A Landau-level droplet of five spin-polarized fermions at L = 32 with dipolar repulsion: bounds from smaller clusters

Five spin-polarized fermions in the plane are restricted to one Landau level, with orbitals of angular momentum 0, 1, 2, … and total angular momentum L = 32, which leaves 255 states. A pair of relative angular momentum m (odd) has the energy V_m = 2(2m − 3)!!/(2m)!!, which is 1/r³ in the lowest level, scaled. Bound the least interaction energy E.

Bounds are rounded outwards (lower ones down, upper ones up), the certificate's constant down, and the first term of each S(x) up. Gaps come from the printed numbers.

The energy is Σ V_m n_m, where n_m ≥ 0 is the mean number of pairs with that m, so conditions on the n_m bound it from below. The m of the 10 pairs sum to 5/2 times the part of L that isn't in the centre of mass, so Σ m n_m ≤ 5·32/2 = 80, a mean m ≤ 8. The optimum, on the convex hull of V_m, is n₇ = 5 and n₉ = 5, with V₇ = 33/1024 and V₉ = 715/32768, so E ≥ 5·(33/1024) + 5·(715/32768) → 0.27.

The guiding-centre structure factor at wave number √x is a mean square. Averaged over directions, that says S(x) = 2.5 exp(x/2) + Σ n_m L_m(x) ≥ 0, with Laguerre's L_m. With the first term rounded up, that optimum has S(0.4) ≈ 3.06 + 5·(−0.458) + 5·(−0.492) ≈ −1.7. Imposing it at 19 points up to x = 5 gives 0.39, at n₅ ≈ 6.57, n₁₃ ≈ 2.14 and n₁₅ ≈ 1.28 (rounded afterwards). The rounded certificate is V_m ≥ 0.1387 − 0.0087 m + 0.091 L_m(0.5) for m = 1, 3, …, 31, so E ≥ 10·0.1387 − 0.0087·80 − 0.091·3.22 ≥ 0.39.

Clusters give another bound. Let e_k(M) be the least energy of k particles with angular momentum M. Any k of the five have the same energy per pair as the whole, and a mean internal M ≤ 32(k − 1)/4, so the lower convex hull of e_k over all M ≤ 32 bounds that energy. Only M near the mean are listed, but the hull also takes in the others, bounded by diagonalization or by the hull for k − 1.
k = 3, mean M ≤ 16: for M = 11 to 21, e₃ ≥ 0.2473, 0.1508, 0.1508, 0.1508, 0.1009, 0.1009, 0.1009, 0.0739, 0.0739, 0.0739, 0.0571. The hull rests on M = 15 and 18, so E ≥ (10/3)·[(2/3)·0.1009 + (1/3)·0.0739] ≥ 0.30.
k = 4, mean M ≤ 24: for M = 19 to 29, e₄ ≥ 0.4062, 0.3938, 0.3708, 0.2854, 0.2854, 0.2782, 0.2782, 0.2098, 0.2098, 0.2064, 0.2064. The hull rests on M = 22 and 26, so E ≥ (10/6)·[(1/2)·0.2854 + (1/2)·0.2098] ≥ 0.41.

From above, the best single configuration, in the orbitals 0, 6, 7, 9, 10, has n₁, n₃, …, n₁₅ ≈ 1.07, 2.48, 2.13, 0.90, 0.47, 0.50, 0.83, 0.79 and, from all its unrounded n_m, E ≤ 1.58. Diagonalization gives 0.003, 2.86, 2.03, 1.26, 0.96, 0.78, 0.53, 0.41 and E ≤ 0.57.
bound | largest matrix | E ≥ | gap/0.57 | time
pairs | 1 | 0.27 | 53% | –
pairs and S(x) | 1 | 0.39 | 32% | 4 ms
k = 3 | 37 | 0.30 | 47% | 20 ms
k = 4 | 206 | 0.41 | 28% | 40 ms

For L = 29 to 34, the best of these methods, rerun at each L, put E in [0.48, 1.05], [0.45, 0.58], [0.43, 0.58], [0.41, 0.57], [0.38, 0.55], [0.36, 0.50].